CH₂⁷⁺ as a scalene triangle: a two-sided bound from Temple's inequality, with the next level bounded by Sturmians

An electron moves around these fixed nuclei, with positions (x, y, z) in bohr:
  1: charge 6 at (−0.01, 0, 0)
  2: charge 1 at (0.46, −0.13, 0)
  3: charge 1 at (0.88, 0.01, 0)
E is the ground-state energy. In atomic units, without the constant repulsion between the nuclei, H = −∇²/2 + V, where V is the sum over the nuclei of −(charge)/(distance from the nucleus). Write Δ for ∇².
A variational calculation with many Gaussians gives E ≈ −21.203 (computed). It guides the search, but the proof does not rely on it. The task is to bound E from both sides, without a basis set. Proved bounds are rounded outwards at each step, and the window comes from the printed bounds.

Let E₁ be the next level among states that are even in z, as the lowest one is. On these states (H − E)(H − E₁) ≥ 0, as no level lies between. For a trial state with mean ⟨H⟩ < E₁ and variance σ² = ⟨H²⟩ − ⟨H⟩², that gives
  ⟨H⟩ − σ²/(E₁ − ⟨H⟩) ≤ E ≤ ⟨H⟩ (Temple's inequality).
E₁ may be replaced by a proved lower bound that is still above ⟨H⟩, but not by a variational estimate, which is too high. So first bound E₁ from below.

Let T = (k² − ∇²)/2. By the Birman–Schwinger principle, H has as many levels below −k²/2 as −kT⁻¹V has eigenvalues above k. For one nucleus of charge Z, that operator's eigenvalues are Z/n, and its eigenfunctions are the Sturmians of shell n, which are hydrogen-like orbitals that all have the exponent k. Keep the shells n ≤ N on each nucleus, and raise its other eigenvalues to Z/(N + 1). In the inner product ⟨f|T|g⟩, that gives
  −kT⁻¹V ≤ C + F,
where the number C is the sum of Z/(N + 1) over the nuclei, and F is the sum of Z(1/n − 1/(N + 1)) times the projection on each shell that is kept. F has finite rank, so its eigenvalues are those of a small matrix of the Sturmians' overlaps. These are polynomials times exponentials, such as (1 + kR) exp(−kR) for two 1s Sturmians a distance R apart. If C plus F's second largest eigenvalue on these states is at most k, then E₁ ≥ −k²/2. Each step tries one more shell on each group of nuclei, up to N = 3, and keeps the best if it gains enough. Here are the smallest such k, rounded up, as shells are added, where N is listed for the groups of nuclei {1}, {2} and {3}:
  N | size of the matrix | C | k | F's two largest eigenvalues | −k²/2, rounded down
  1, 1, 1 | 3 | 4.000 | 4.65 | 3.074, 0.642 | −10.9
  2, 1, 1 | 6 | 3.000 | 4.35 | 4.089, 1.342 | −9.5 (kept)
  1, 2, 1 | 6 | 3.833 | 4.62 | 3.166, 0.779 | −10.7
  1, 1, 2 | 6 | 3.833 | 4.62 | 3.097, 0.785 | −10.7
One more step, not shown, raises the bound by less than 5% of its distance from the computed E, so it is not kept. At k = 4.35, the condition was verified in interval arithmetic, which proves E₁ ≥ −9.5.

Terms that are alike share a coefficient, and are written as sums:
  Σ is over all the nuclei
  Σ_A is over nucleus 1
  Σ_B is over nucleus 2
  Σ_C is over nucleus 3
  Σ_K is over the pair (2, 3), 0.44 apart
  Σ_L is over the pair (1, 2), 0.49 apart
  Σ_M is over the pair (1, 3), 0.89 apart
Inside a sum, a is the electron's distance from the first nucleus and b from the second. So |∇a| = 1 and Δa = 2/a, and c = ∇a·∇b is the cosine of the angle between the directions to the two nuclei. Also r² = x² + y² + z².

Now take ψ = P, with P a combination of Slater-like functions, so that Hψ = VP − ΔP/2. The variance is the mean square of Hψ/ψ − ⟨H⟩, the deviation of the local energy. The tables of regions show where that is large, but do not steer the search. Each round scans a fixed list of functions, with exponents and constants sized from the variational calculation, skipping any that are nearly combinations of those in use. Of the candidates that do not raise ⟨H⟩ too far, it keeps the one that gives the least σ². The others shown are sampled afterwards, favouring a low σ² or ⟨H⟩ but leaving out near-ties with the one kept. These rounds are only computed, and the last state is then treated rigorously.

Using the computed E, draw an exponent at random near 0.9√(−2E), and round it. Start with equal orbitals on all the nuclei, P = Σ(exp(−5.8a)).
Then ⟨H⟩ ≈ −11.24 and σ² ≈ 390. Temple's correction is about 390/1.7 ≈ 230.

Round 1. The variance comes from these regions:
  region | probability | share of σ² | mean deviation there
  within 0.1 of nucleus 1 | 3% | 3% | −19
  within 0.1 of nucleus 2 | 3% | 35% | 45
  within 0.1 of nucleus 3 | 3% | 42% | 60
  in between | 85% | 19% | −3
  over 0.5 from every nucleus | 6% | 1% | −7
Some of the candidates have these Laplacians:
  f = Σ_B(a² exp(−5.8a)), Δf = Σ_B((6 − 34.8a + 33.64a²) exp(−5.8a)).
  f = Σ_K((a² − b²) exp(−10a)), Δf = Σ_K((−60a + 20b²/a + 100a² − 100b² + 40bc) exp(−10a)).
  f = Σ_L(ab exp(−2.9a − 2.9b)), Δf = Σ_L((2a/b + 2b/a − 5.8a(2 + c) − 5.8b(2 + c) + 2c + 16.82ab(1 + c)) exp(−2.9a − 2.9b)).
  f = Σ_K(exp(−5.8b)/(0.2 + a)), Δf = Σ_K((−11.6/(b(0.2 + a)) + 33.64/(0.2 + a) − 2/(a(0.2 + a)²) + 11.6c/(0.2 + a)² + 2/(0.2 + a)³) exp(−5.8b)).
  f = Σ_A(exp(−5.8a)), Δf = Σ_A((33.64 − 11.6/a) exp(−5.8a)).
  f = Σ_L(b exp(−5.8a)), Δf = Σ_L((2/b − 11.6b/a + 33.64b − 11.6c) exp(−5.8a)).
With the coefficients that minimize σ² for each of the 90 candidates, the results include:
  function | its coefficient | ⟨H⟩ | σ²
  Σ_B(a² exp(−5.8a)) | 61 | −11.74 | 70.8
  Σ_K((a² − b²) exp(−10a)) | 2.6 | −11.59 | 287
  Σ_L(ab exp(−2.9a − 2.9b)) | 51 | −12.99 | 85.8
  Σ_K(exp(−5.8b)/(0.2 + a)) | −0.55 | −15.64 | 274
  Σ_A(exp(−5.8a)) | 120 | −21.13 | 2.39
  Σ_L(b exp(−5.8a)) | 50 | −19.21 | 47.2
Keep Σ_A(exp(−5.8a)). Rounded, P = Σ(exp(−5.8a)) + 100 Σ_A(exp(−5.8a)).
Then ⟨H⟩ ≈ −21.13 and σ² ≈ 2.4. Temple's correction is about 2.4/12 ≈ 0.20.

Round 2. The variance comes from these regions:
  region | probability | share of σ² | mean deviation there
  within 0.1 of nucleus 1 | 11% | 50% | −2.3
  within 0.1 of nucleus 2 | under 0.5% | 2% | −6
  within 0.1 of nucleus 3 | under 0.5% | 3% | 29
  in between | 83% | 37% | 0.2
  over 0.5 from every nucleus | 6% | 8% | 1.8
Some of the candidates have these Laplacians:
  f = y exp(−10√(0.1 + r²)), Δf = (100r²y/(0.1 + r²) + 10r²y/((0.1 + r²)√(0.1 + r²)) − 50y/√(0.1 + r²)) exp(−10√(0.1 + r²)).
  f = Σ_B(a² exp(−10a)), Δf = Σ_B((6 − 60a + 100a²) exp(−10a)).
  f = x exp(−5.8√(0.1 + r²))/(0.1 + r²), Δf = (−29x/((0.1 + r²)√(0.1 + r²)) − 10x/(0.1 + r²)² + 33.64r²x/(0.1 + r²)² + 29r²x/((0.1 + r²)²√(0.1 + r²)) + 8r²x/(0.1 + r²)³) exp(−5.8√(0.1 + r²)).
  f = x exp(−5.8√(0.05 + r²))/(0.05 + r²), Δf = (−29x/((0.05 + r²)√(0.05 + r²)) − 10x/(0.05 + r²)² + 33.64r²x/(0.05 + r²)² + 29r²x/((0.05 + r²)²√(0.05 + r²)) + 8r²x/(0.05 + r²)³) exp(−5.8√(0.05 + r²)).
  f = Σ_L(b² exp(−5.8a)), Δf = Σ_L((6 − 11.6b²/a + 33.64b² − 23.2bc) exp(−5.8a)).
  f = exp(−5.8√(0.1 + r²)), Δf = (33.64r²/(0.1 + r²) + 5.8r²/((0.1 + r²)√(0.1 + r²)) − 17.4/√(0.1 + r²)) exp(−5.8√(0.1 + r²)).
  f = exp(−5.8√(0.05 + r²)), Δf = (33.64r²/(0.05 + r²) + 5.8r²/((0.05 + r²)√(0.05 + r²)) − 17.4/√(0.05 + r²)) exp(−5.8√(0.05 + r²)).
With the coefficients that minimize σ² for each of the 89 candidates, the results include:
  function | its coefficient | ⟨H⟩ | σ²
  y exp(−10√(0.1 + r²)) | no gain (meaning under about 1%)
  Σ_B(a² exp(−10a)) | no gain
  x exp(−5.8√(0.1 + r²))/(0.1 + r²) | 9.3 | −21.160 | 1.93
  x exp(−5.8√(0.05 + r²))/(0.05 + r²) | 2.4 | −21.149 | 2.15
  Σ_L(b² exp(−5.8a)) | −29 | −21.189 | 1.43
  exp(−5.8√(0.1 + r²)) | −23 | −21.156 | 1.00
  exp(−5.8√(0.05 + r²)) | −15 | −21.151 | 1.11
Keep exp(−5.8√(0.1 + r²)). Rounded, P = Σ(exp(−5.8a)) + 120 Σ_A(exp(−5.8a)) − 23 exp(−5.8√(0.1 + r²)).
Then ⟨H⟩ ≈ −21.156 and σ² ≈ 1.0. Temple's correction is about 1.0/12 ≈ 0.083.

Round 3. The variance comes from these regions:
  region | probability | share of σ² | mean deviation there
  within 0.1 of nucleus 1 | 12% | 1% | 0.03
  within 0.1 of nucleus 2 | under 0.5% | 6% | −7
  within 0.1 of nucleus 3 | under 0.5% | 5% | 29
  in between | 83% | 76% | −0.1
  over 0.5 from every nucleus | 5% | 12% | 1.4
Some of the candidates have these Laplacians:
  f = Σ_A(exp(−5.8a)/(0.5 + a)), Δf = Σ_A((−11.6/(a(0.5 + a)) + 33.64/(0.5 + a) − 2/(a(0.5 + a)²) + 11.6/(0.5 + a)² + 2/(0.5 + a)³) exp(−5.8a)).
  f = Σ_M(ab exp(−2.9a − 2.9b)), Δf = Σ_M((2a/b + 2b/a − 5.8a(2 + c) − 5.8b(2 + c) + 2c + 16.82ab(1 + c)) exp(−2.9a − 2.9b)).
  f = Σ_L(exp(−5.8a − 2.9b)), Δf = Σ_L((−11.6/a − 5.8/b + 8.41(5 + 4c)) exp(−5.8a − 2.9b)).
  f = Σ_L(exp(−5.8a)/(0.5 + b)), Δf = Σ_L((−11.6/(a(0.5 + b)) + 33.64/(0.5 + b) − 2/(b(0.5 + b)²) + 11.6c/(0.5 + b)² + 2/(0.5 + b)³) exp(−5.8a)).
  f = y exp(−5.8√(0.1 + r²))/(0.1 + r²), Δf = (−29y/((0.1 + r²)√(0.1 + r²)) − 10y/(0.1 + r²)² + 33.64r²y/(0.1 + r²)² + 29r²y/((0.1 + r²)²√(0.1 + r²)) + 8r²y/(0.1 + r²)³) exp(−5.8√(0.1 + r²)).
With the coefficients that minimize σ² for each of the 88 candidates, the results include:
  function | its coefficient | ⟨H⟩ | σ²
  Σ_A(exp(−5.8a)/(0.5 + a)) | no gain
  Σ_L(b exp(−5.8a)) | −28 | −21.195 | 0.316
  Σ_M(ab exp(−2.9a − 2.9b)) | no gain
  Σ_L(exp(−5.8a − 2.9b)) | 50 | −21.189 | 0.329
  Σ_L(exp(−5.8a)/(0.5 + b)) | 36 | −21.192 | 0.293
  y exp(−5.8√(0.1 + r²))/(0.1 + r²) | −1.6 | −21.157 | 0.983
Keep Σ_L(exp(−5.8a)/(0.5 + b)). Rounded, P = Σ(exp(−5.8a)) + 150 Σ_A(exp(−5.8a)) − 34 exp(−5.8√(0.1 + r²)) + 40 Σ_L(exp(−5.8a)/(0.5 + b)).
Then ⟨H⟩ ≈ −21.193 and σ² ≈ 0.30. Temple's correction is about 0.30/12 ≈ 0.025.

Round 4. The variance comes from these regions:
  region | probability | share of σ² | mean deviation there
  within 0.1 of nucleus 1 | 12% | 16% | 0.1
  within 0.1 of nucleus 2 | under 0.5% | 2% | −1.5
  within 0.1 of nucleus 3 | under 0.5% | 6% | 18
  in between | 83% | 60% | −0.06
  over 0.5 from every nucleus | 5% | 16% | 0.8
Some of the candidates have these Laplacians:
  f = x² exp(−5.8√(0.05 + r²))/(0.05 + r²), Δf = (2/(0.05 + r²) − 40.6x²/((0.05 + r²)√(0.05 + r²)) − 14x²/(0.05 + r²)² + 33.64r²x²/(0.05 + r²)² + 29r²x²/((0.05 + r²)²√(0.05 + r²)) + 8r²x²/(0.05 + r²)³) exp(−5.8√(0.05 + r²)).
  f = Σ_K(exp(−4.64a − 1.16b)), Δf = Σ_K((−9.28/a − 2.32/b + 1.3456(17 + 8c)) exp(−4.64a − 1.16b)).
  f = Σ_M(exp(−5.8b)/(0.2 + a)), Δf = Σ_M((−11.6/(b(0.2 + a)) + 33.64/(0.2 + a) − 2/(a(0.2 + a)²) + 11.6c/(0.2 + a)² + 2/(0.2 + a)³) exp(−5.8b)).
  f = Σ_K(exp(−1.16a − 4.64b)), Δf = Σ_K((−2.32/a − 9.28/b + 1.3456(17 + 8c)) exp(−1.16a − 4.64b)).
  f = Σ_M(exp(−4.64a − 1.16b)), Δf = Σ_M((−9.28/a − 2.32/b + 1.3456(17 + 8c)) exp(−4.64a − 1.16b)).
  f = Σ_L((a + b) exp(−2.9a − 2.9b)), Δf = Σ_L((2/a − 5.8(a + b)/a + 2/b − 5.8(a + b)/b − 11.6(1 + c) + 16.82(1 + c)(a + b)) exp(−2.9a − 2.9b)).
  f = Σ_C(exp(−10a)), Δf = Σ_C((100 − 20/a) exp(−10a)).
With the coefficients that minimize σ² for each of the 86 candidates, the results include:
  function | its coefficient | ⟨H⟩ | σ²
  x² exp(−5.8√(0.05 + r²))/(0.05 + r²) | no gain
  Σ_K(exp(−4.64a − 1.16b)) | 46 | −21.194 | 0.227
  Σ_M(exp(−5.8b)/(0.2 + a)) | −0.80 | −21.192 | 0.263
  Σ_K(exp(−1.16a − 4.64b)) | −1.1 | −21.192 | 0.274
  Σ_M(exp(−4.64a − 1.16b)) | 33 | −21.196 | 0.231
  Σ_L((a + b) exp(−2.9a − 2.9b)) | 20 | −21.195 | 0.213
  Σ_C(exp(−10a)) | −0.60 | −21.193 | 0.257
Keep Σ_L((a + b) exp(−2.9a − 2.9b)). Rounded, P = Σ(exp(−5.8a)) + 230 Σ_A(exp(−5.8a)) − 70 exp(−5.8√(0.1 + r²)) + 60 Σ_L(exp(−5.8a)/(0.5 + b)) + 20 Σ_L((a + b) exp(−2.9a − 2.9b)).
Then ⟨H⟩ ≈ −21.196 and σ² ≈ 0.22. Temple's correction is about 0.22/12 ≈ 0.018.
One more round finds a smaller σ², but it is below the search's preset floor on σ², so that state is not kept, and the search stops.

For the last state kept, integration with interval arithmetic on boxes, with separate bounds at the nuclei and far away, gives −21.1978 ≤ ⟨H⟩ ≤ −21.1939 and σ² ≤ 0.220. Temple's correction is at most 0.220/11.6 ≤ 0.0190, which proves −21.2168 ≤ E ≤ −21.1939, a window of 0.023.